Casimir inequalities for a spin-½ Heisenberg strip with four sites, one pentagon and one pendant spin per cell

Each cell n ∈ ℤ has spins aₙ, bₙ, cₙ and dₙ of length ½ (ħ = 1), and

H = Σₙ [aₙ·bₙ + 4 (aₙ·cₙ + cₙ·bₙ₊₁ + cₙ·dₙ) + bₙ·aₙ₊₁].

Bound the ground-state energy per cell, e, in exact rationals by adding angular momenta.

Bounds and percentage ranges are rounded outwards (lower ends down, upper ends up), but a fraction's decimal after ≈ is rounded to the nearest. The gap and percentages come from the printed bounds.

Averaged over n, let x = ⟨aₙ·bₙ⟩, y = ⟨aₙ·cₙ + cₙ·bₙ₊₁⟩/2, z = ⟨bₙ·aₙ₊₁⟩ and u = ⟨cₙ·dₙ⟩, so that e = x + 8y + z + 4u. A block here is two groups of spins, with one coupling inside each and one between them. The pairs in a group of total length A add up to [A(A + 1) − Σs(s + 1)]/2, and groups of lengths A ≥ B have a scalar product in [−B(A + 1), AB]. A block's lowest level, averaged over its images under the lattice's symmetries, is a linear inequality on the means, and a linear program combines these.

Single bonds give x ≥ −3/4, y ≥ −3/4, z ≥ −3/4 and u ≥ −3/4, so e ≥ −3/4 − 6 − 3/4 − 3 = −21/2 = −10.5.

Blocks of three spins:
- b₁·(a₁ + a₂) ≥ −½×(1 + 1), so x + z ≥ −1 (the last optimum had −3/2).
- c₁·(a₁ + b₂) ≥ −½×(1 + 1), so y ≥ −1/2 (was −3/4).
- c₁·(a₁ + d₁) ≥ −½×(1 + 1), so y + u ≥ −1 (was −3/2).
Then e = (x + z) + 4y + 4(y + u) ≥ −1 − 2 − 4 = −7. An optimal point is x = −1/2, y = −1/2, z = −1/2, u = −1/2.

Blocks of four spins:
- a₂·(b₁ + b₂ + c₂) ≥ −½×(3/2 + 1), so x + y + z ≥ −5/4 (was −3/2).
- c₁·(a₁ + d₁ + b₂) ≥ −½×(3/2 + 1), so 2y + u ≥ −5/4 (was −3/2).
Then e = (x + y + z) + (y + u) + 3(2y + u) ≥ −5/4 − 1 − 15/4 = −6. An optimal point is x = −1/4, y = −1/4, z = −3/4, u = −3/4. Such blocks of five or six gain nothing in x, y, z and u alone.

Bring in the uncoupled p = ⟨aₙ·dₙ + dₙ·bₙ₊₁⟩/2, q = ⟨aₙ·aₙ₊₁ + bₙ·bₙ₊₁⟩/2 and r = ⟨aₙ·bₙ₊₁⟩, which must cancel in the end:
- (a₁ + b₁ + a₂)² ≥ 3/4 (spin ½ or more) puts its three pairs' sum at or above (3/4 − 3×3/4)/2, so x + z + q ≥ −3/4.
- With a₁ + b₁ of length 0 or 1, −2 b₂·(a₁ + b₁) + a₁·b₁ is at least 0 − 3/4 = −3/4 or −1 + 1/4 = −3/4, so x − 2q − 2r ≥ −3/4.
- With a₁ + d₁ + b₂ of length ½ or 3/2, 3 c₁·(a₁ + d₁ + b₂) + a₁·d₁ + a₁·b₂ + d₁·b₂ is at least −9/4 − 3/4 = −3 or −15/4 + 3/4 = −3, so 6y + 3u + 2p + r ≥ −3.
- With a₁ + b₂ of length 0 or 1, −2 d₁·(a₁ + b₂) + a₁·b₂ is at least 0 − 3/4 = −3/4 or −1 + 1/4 = −3/4, so −4p + r ≥ −3/4.
Then e = (2/3)(x + z + q) + (1/3)(x − 2q − 2r) + (8/3)(2y + u) + (4/9)(6y + 3u + 2p + r) + (1/3)z + (2/9)(−4p + r) ≥ −1/2 − 1/4 − 10/3 − 4/3 − 1/4 − 1/6 = −35/6 ≈ −5.8333. An optimal point is x = −1/12, y = −1/4, z = −3/4, u = −3/4, p = 1/4, q = 1/12, r = 1/4.

Bring in the uncoupled t = ⟨bₙ·dₙ + dₙ·aₙ₊₁⟩/2, which must cancel in the end:
- With a₁ + b₁ + d₁ of length ½ or 3/2, −3 b₂·(a₁ + b₁ + d₁) + a₁·b₁ + a₁·d₁ + b₁·d₁ is at least −3/4 − 3/4 = −3/2 or −9/4 + 3/4 = −3/2, so x − 2p − 3q − 3r + t ≥ −3/2.
- With b₁ + a₂ of length 0 or 1, −2 d₁·(b₁ + a₂) + b₁·a₂ is at least 0 − 3/4 = −3/4 or −1 + 1/4 = −3/4, so z − 4t ≥ −3/4.
Then e = (3/4)(x + z + q) + (1/4)(x − 2p − 3q − 3r + t) + (9/4)(2y + u) + (7/12)(6y + 3u + 2p + r) + (3/16)z + (1/16)(z − 4t) + (1/6)(−4p + r) ≥ −9/16 − 3/8 − 45/16 − 7/4 − 9/64 − 3/64 − 1/8 = −93/16 = −5.8125. An optimal point is x = −1/16, y = −1/4, z = −3/4, u = −3/4, p = 1/4, q = 1/16, r = 1/4, t = 0.

All two-group blocks of up to six among seven consecutive spins (ordered a₁, b₁, c₁, d₁, a₂, …), with 16 unknowns, stay at −93/16. The uncoupled p, q, r and t were picked with hindsight, by trying subsets of the means in this program's certificate.

From above, take products of blocks in which two groups at full length are coupled to their least total spin. The projection theorem gives the moments, and a bond between blocks has their product. Periods of 1 and 2 cells were searched.
- Single spins, repeated every two cells: point a₁, d₁, b₂, c₂ up and b₁, c₁, a₂, d₂ down. Then x = −1/4, y = −1/4, z = 1/4 and u = −1/4, so e ≤ −3.
- Pairs, repeated every cell: couple a₁ with b₁ to a singlet, so that ⟨a₁·b₁⟩ = −3/4; likewise c₁ with d₁. Then x = −3/4, y = 0, z = 0 and u = −3/4, so e ≤ −15/4 = −3.75.
- Up to five spins, repeated every two cells: couple a₁ + d₁ + b₂ (spin 3/2) with c₁ to total spin 1, pointing up, so that, for example, ⟨a₁·c₁⟩ = −5/12, ⟨aᶻ₁⟩ = 5/12 and ⟨cᶻ₁⟩ = −1/4; likewise a₂ + d₂ + b₃ with c₂, pointing down. Then x = −25/144, y = −5/12, z = 25/144 and u = −5/12, so e ≤ −5.

Numerically, locally translation-invariant density matrices on 11 spins certify e ≥ −5.439 (0.8 s for the best cluster tried), and a matrix-product state of bond dimension 32 certifies e ≤ −5.359 (2 s). The gap between the rational bounds −93/16 and −5 is 0.813, about 15% of |e| ≈ 5.359. By the numerical bounds, the rational lower bound's own error is 45 to 56% of that gap.

The matrix-product state has x = −0.0770, y = −0.3810, z = −0.3849, u = −0.4625, p = 0.2376, q = 0.0116, r = 0.2092 and t = −0.0216 (uncertified). Its excess over −93/16 is the sum of each inequality's slack times its multiplier:

inequality | slack | multiplier | product
x + z + q ≥ −3/4 | 0.2997 | 3/4 | 0.2248
x − 2p − 3q − 3r + t ≥ −3/2 | 0.2638 | 1/4 | 0.0660
2y + u ≥ −5/4 | 0.0255 | 9/4 | 0.0574
6y + 3u + 2p + r ≥ −3 | 0.0109 | 7/12 | 0.0064
z ≥ −3/4 | 0.3651 | 3/16 | 0.0685
z − 4t ≥ −3/4 | 0.4515 | 1/16 | 0.0282
−4p + r ≥ −3/4 | 0.0088 | 1/6 | 0.0015

These products, from the rounded means, add up to 0.4528.